The ground-state spin of spins 1/2 on an 11-site fragment of the face-centred cubic lattice

All 11 sites have spin s = 1/2. H = Σ J Sᵢ·Sⱼ over 22 bonds:
J = 1 on 1–3, 1–4, 1–5, 1–6, 2–3, 3–4, 3–8, 3–9, 4–9, 5–6, 5–10, 6–7, 6–10, 6–11
J = −1 on 2–8, 2–9, 3–5, 4–6, 7–10, 7–11, 8–9, 10–11
Without diagonalizing, which total spin from 1/2 to 11/2 has the least energy E(S)? M is the total Sᶻ.

Bounds are rounded outwards (lower ones down, upper ones up). Differences and the percentage come from the printed bounds.

Lieb–Mattis fails on the loop 1–3–4–1, with its 3 antiferromagnetic bonds. A best collinear state turns 3, 4, 5, 6 down and frustrates 3–4, 5–6, for an energy −5.5 + 2×0.5 = −4.5 and |M| = 3/2.

S(A) sums the spins on the sites A, and a ⊗ b → c gives the sizes of two spins and of their sum. In a coupled state Sᵢ acts as gᵢS(A) (projection theorem), with g = 1 at first. Joining A to B adds the energy K times the product S(A)·S(B), where K = Σ J gᵢgⱼ over the bonds between them:
  Align S(1,7,10,11) to 2: g = 1/4, inner bonds −3×1×0.25 = −0.75.
  Align S(2,8) to 1: g = 1/2, inner bonds −1×0.25 = −0.25.
  Align S(5,6) to 1: g = 1/2, inner bonds 1×0.25 = 0.25.
  S(1,7,10,11) with S(5,6), 2 ⊗ 1 → 1: product (2 − 6 − 2)/2 = −3, K = 6×1×(1/4)×(1/2) = 0.75, energy −2.25; g scales by (6 − 3)/2 = 3/2 and −1/2.
  S(1,5,6,7,10,11) with S₉, 1 ⊗ 1/2 → 3/2: product (3.75 − 2 − 0.75)/2 = 0.5, K = 0, energy 0; g scales by (2 + 0.5)/3.75 = 2/3 and 1/3.
  S(1,5,6,7,9,10,11) with S₄, 3/2 ⊗ 1/2 → 1: product (2 − 3.75 − 0.75)/2 = −1.25, K = 1×(1/4) − 1×(−1/6) + 1×(1/3) = 0.75, energy −0.9375; g scales by (3.75 − 1.25)/2 = 5/4 and −1/4.
  S(1,4,5,6,7,9,10,11) with S(2,8), 1 ⊗ 1 → 2: product (6 − 2 − 2)/2 = 1, K = −2×1×(5/12)×(1/2) = −5/12, energy −5/12; g scales by 1/2 and 1/2.
  S(1,2,4…11) with S₃, 2 ⊗ 1/2 → 3/2: product (3.75 − 6 − 0.75)/2 = −1.5, K = 1×(5/32) + 2×1×(1/4) + 1×(−1/8) − 1×(−5/48) + 1×(5/24) = 27/32, energy −81/64.
So min E ≤ −0.75 − 0.25 + 0.25 − 2.25 − 0.9375 − 5/12 − 81/64 = −1079/192, with S = 3/2. A matrix-product state certifies E(3/2) ≤ −5.9648. Any sector with a lower bound above that is out.

Split H − (17/7)M into solvable pieces, whose minima add up to a lower bound. M′ is a piece's own M:
  −S₂·S₈ is least at 1/2 ⊗ 1/2 → 1: −1/4; likewise S₇·S₁₁
  −S₂·S₉ is least at 1/2 ⊗ 1/2 → 1: −1/4; likewise S₇·S₁₀, S₈·S₉ and S₁₀·S₁₁
  −S₃·S₅ is least at 1/2 ⊗ 1/2 → 1: −1/4; likewise S₄·S₆
  S₄·S₉ − M′ is least at 1/2 ⊗ 1/2 → 0: −3/4 − 1×0 = −3/4; likewise S₅·S₁₀
  (2/7) S₁·S(4,5) − (3/7)M′ is least at 1/2 ⊗ 1 → 1/2: (2/7)×(−1) − (3/7)×(1/2) = −1/2
  (5/7) S₃·S(2,8,9) − (10/7)M′ is least at 1/2 ⊗ 3/2 → 1: (5/7)×(−5/4) − (10/7)×1 = −65/28; likewise S₆·S(7,10,11)
  (2/7) S₃·S(1,2,4,8,9) is least at 1/2 ⊗ 5/2 → 2: (2/7)×(−7/4) = −1/2; likewise S₆·S(1,5,7,10,11)
  (5/14) S(1,3,4)² − M′ is least at spin 1/2: (5/14)×(3/4) − 1×(1/2) = −13/56; likewise S(1,5,6)²
Bonds in several pieces get their full J: 5/7 + 2/7 = 1 on 1–3, 1–4, 2–3, 3–4, 3–9 (and bonds equivalent by symmetry). The pieces' fields total 2×1 + 3/7 = 17/7 on 1, 4, 5; 10/7 on 2, 7, 8, 11; 10/7 + 1 = 17/7 on 3, 6, 9, 10. The field missing on single spins costs at most 4×1×(1/2) = 2. Subtract the squares' s(s+1) terms, 45/28. The sum is −2×1/4 − 4×1/4 − 2×1/4 − 2×3/4 − 1/2 − 2×65/28 − 2×1/2 − 2×13/56 − 2 − 45/28 = −96/7, so at M = S, E(S) ≥ −96/7 + (17/7)S. That reaches −5.9648 at S ≈ 3.19, and excludes S ≥ 7/2.

A moment bound minimizes ⟨H⟩ requiring only ⟨O†O⟩ ≥ 0 for spin polynomials O of a given degree (at degree 3, scalars and vectors on connected sites), and that S² acts as S(S+1) in the moments used. Optimality adds two facts about a sector's lowest state: ⟨[H, Sᵢ·Sⱼ×Sₖ]⟩ = 0, and ⟨[O, [H, O]]⟩ ≥ 0 for O = Σ c Sᵢ·Sⱼ. Certified bounds on E(S) (costs are for S = 3/2):
S | multiplets | degree 1 (21 moments, <0.1 s) ≥ | degree 2 (277, 0.3 s) ≥ | + optimality (277, 0.6 s) ≥ | + degree 3 (957, 3 s) ≥ | trial ≤
1/2 | 132 | −12.5850 | −5.7618 | −5.7448 | −5.7120 | −5.7111
3/2 | 165 | −13.1630 | −5.9987 | −5.9827 | −5.9659 | −5.9648
5/2 | 110 | −13.3055 | −5.2799 | −5.2560 | −5.2012 | −5.1988
The spins not listed are already excluded.

Degree 1 removes none; degree 2 removes S = 1/2 and 5/2. E(3/2) is enclosed to 0.0011 (0.018% of 5.9648). So the ground state has S = 3/2, as the collinear state suggests. The lowest level of another spin lies between −5.712 + 5.9648 = 0.2528 and −5.7111 + 5.9659 = 0.2548 higher.

Uncertified mean ⟨Sᶻᵢ⟩ at M = S = 3/2 in the last relaxation (trial state in brackets): 0.26 (0.26) on {1}, 0.39 (0.39) on {2,7,8,11}, −0.25 (−0.25) on {3,6}, −0.26 (−0.26) on {4,5}, 0.35 (0.35) on {9,10}.